Effective mass along ∇x from the ground state's density, in a hexagonal lattice with plane group p6mm

In the infinite continuum, H = −∇² + (∇²√ρ)/√ρ has ground state √ρ, where

ρ = 1 − 0.15 C₁ + 0.35 C₂ + 0.2 C₃
C₁ = cos x + cos y + cos(x − y)
C₂ = cos(2x − y) + cos(x − 2y) + cos(x + y)
C₃ = cos 2x + cos 2y + cos(2x − 2y)

The coordinates are the phases of the reciprocal basis vectors, in which ∇² = ∂x² + ∂x∂y + ∂y². For small k along ∇x the lowest band is φ|k|². Bound φ = m/m*, which is also a mean-field condensate's superfluid fraction at this density.

Bounds are rounded outwards (lower ones down, upper ones up). Percentages come from the printed numbers.

For periodic u, the state √ρ exp(iκ(x + u)) has energy κ²J, where J = ⟨ρ|∇(x + u)|²⟩ is a mean over the cell. The best u is exact to order κ², so φ = min J. Subdividing the cell proves 0.25 ≤ ρ ≤ 2.21, so φ ≥ 0.25. By Cauchy–Schwarz, any conserved current also gives a lower bound. A uniform one gives φ ≥ 1/⟨1/ρ⟩ ≥ 0.68. At fixed x, ρ averages to 1 − 0.15 cos x + 0.2 cos 2x, so the best u(x) gives the harmonic mean of that, φ ≤ 0.98.

Any u has a residual r = ∇·ρ∇(x + u), and correcting it would lower J by exactly ⟨r (−∇·ρ∇)⁻¹ r⟩. Replacing ρ there by its extremes puts the minimum between J − R/0.25 and J − R/2.21, where R = ⟨r (−∇²)⁻¹ r⟩. These 16 waves are needed, with −∇²f = tf:

wave | t | mean square
f₁ = sin x | 1 | 1/2
f₂ = sin y + sin(x − y) | 1 | 1
f₃ = sin(2x − y) + sin(x + y) | 3 | 1
f₄ = sin 2x | 4 | 1/2
f₅ = sin 2y + sin(2x − 2y) | 4 | 1
f₆ = sin(3x − y) + sin(2x + y) | 7 | 1
f₇ = sin(3x − 2y) + sin(x + 2y) | 7 | 1
f₈ = sin(2x − 3y) − sin(x − 3y) | 7 | 1
f₉ = sin 3x | 9 | 1/2
f₁₀ = sin 3y + sin(3x − 3y) | 9 | 1
f₁₁ = sin(4x − 2y) + sin(2x + 2y) | 12 | 1
f₁₂ = sin(4x − y) + sin(3x + y) | 13 | 1
f₁₃ = sin(4x − 3y) + sin(x + 3y) | 13 | 1
f₁₄ = sin(3x − 4y) − sin(x − 4y) | 13 | 1
f₁₅ = sin 4x | 16 | 1/2
f₁₆ = sin 4y + sin(4x − 4y) | 16 | 1

∇x·∇C₁ = −f₁ − 0.5 f₂, ∇x·∇C₂ = −1.5 f₃ and ∇x·∇C₃ = −2 f₄ − f₅. So u = 0 has r = 0.15 f₁ + 0.075 f₂ − 0.525 f₃ − 0.4 f₄ − 0.2 f₅ and R = 0.15²×(1/2)/1 + 0.075²×1/1 + 0.525²×1/3 + 0.4²×(1/2)/4 + 0.2²×1/4 ≈ 0.1388, giving 0.44 ≤ φ ≤ 0.94, which gains nothing from below. Next vary u in f₁, f₃, f₄ and f₅.

−∇·(C₁∇f₁) = (1/4) f₂ + (3/4) f₃ + f₄
−∇·(C₂∇f₁) = (1/4) f₂ + (1/2) f₅ + (5/4) f₆
−∇·(C₃∇f₁) = (1/2) f₁ + f₇ + (3/2) f₉
−∇·(C₁∇f₃) = (3/2) f₁ + (3/4) f₂ + 3 f₄ + (3/2) f₅ + (9/4) f₆ + (9/4) f₇
−∇·(C₂∇f₃) = (3/4) f₃ + (9/2) f₉ + (9/4) f₁₀ + 3 f₁₁
−∇·(C₃∇f₃) = (3/2) f₆ + (3/2) f₈ + 3 f₁₂ + 3 f₁₃
−∇·(C₁∇f₄) = f₁ + (3/2) f₃ + (5/2) f₆ + 3 f₉
−∇·(C₂∇f₄) = (1/2) f₂ + 2 f₇ + (7/2) f₁₂
−∇·(C₃∇f₄) = f₅ + 3 f₁₁ + 4 f₁₅
−∇·(C₁∇f₅) = f₂ + (3/2) f₃ + (5/2) f₇ + (5/2) f₈ + 3 f₁₀
−∇·(C₂∇f₅) = f₁ − (1/2) f₂ + 2 f₆ − 2 f₈ + (7/2) f₁₃ + (7/2) f₁₄
−∇·(C₃∇f₅) = 2 f₄ − f₅ + 3 f₁₁ + 4 f₁₆

With coefficients c₁, c₃, c₄ and c₅, J = 1 − 0.15 c₁ + 1.05 c₃ + 0.4 c₄ + 0.4 c₅ + 0.55 c₁² − 0.225 c₁c₃ − 0.15 c₁c₄ + 0.35 c₁c₅ + 3.2625 c₃² − 0.45 c₃c₄ − 0.45 c₃c₅ + 2 c₄² + 0.4 c₄c₅ + 3.8 c₅². Near its minimum, u = 0.11 f₁ − 0.17 f₃ − 0.11 f₄ − 0.06 f₅ has J ≈ 0.86917 and
r = −0.00475 f₁ + 0.050125 f₂ + 0.00375 f₃ + 0.004 f₄ − 0.0075 f₅ − 0.05375 f₆ − 0.024875 f₇ − 0.0135 f₈ + 0.18525 f₉ + 0.106875 f₁₀ + 0.2805 f₁₁ + 0.23675 f₁₂ + 0.1755 f₁₃ + 0.0735 f₁₄ + 0.088 f₁₅ + 0.048 f₁₆.
Then R ≈ 0.02029 (its largest parts being 32% from f₁₁, 21% from f₁₂ and 12% from f₂), so 0.788 ≤ φ ≤ 0.860. The best u has the symmetry of ∇x·∇ρ, and all such waves up to a cutoff give:

symmetrized waves in u | J ≤ | φ ≥ | φ ≤ | width/(1 − φ) | time
5 with t ≤ 4 | 0.867 | 0.796 | 0.859 | 40% | 0.9 ms
11 with t ≤ 12 | 0.859 | 0.810 | 0.853 | 27% | 1 ms
25 with t ≤ 27 | 0.8454 | 0.8385 | 0.8446 | 3.9% | 1 ms
57 with t ≤ 61 | 0.84307 | 0.84248 | 0.84300 | 0.33% | 1 ms
127 with t ≤ 133 | 0.8428665 | 0.8428565 | 0.8428654 | 0.0057% | 27 ms
281 with t ≤ 304 | 0.84286283 | 0.84286276 | 0.84286282 | 3.8×10⁻⁵% | 26 ms

So 1.18643268 ≤ m*/m ≤ 1.18643278. Second order in ρ − 1 gives 1 − 0.1388, which is provably too high, by about 12% of 1 − φ.

Changing the modulation gives:

ρ | second order | certified φ
1 − 0.075 C₁ + 0.175 C₂ + 0.1 C₃ | 0.965 | [0.965, 0.966]
1 + 0.075 C₁ − 0.175 C₂ − 0.1 C₃ | 0.965 | [0.962, 0.963]
1 + 0.35 C₂ + 0.2 C₃ | 0.878 | [0.867, 0.868]
1 − 0.15 C₁ + 0.2 C₃ | 0.953 | [0.956, 0.957]
1 − 0.15 C₁ + 0.35 C₂ | 0.891 | [0.896, 0.897]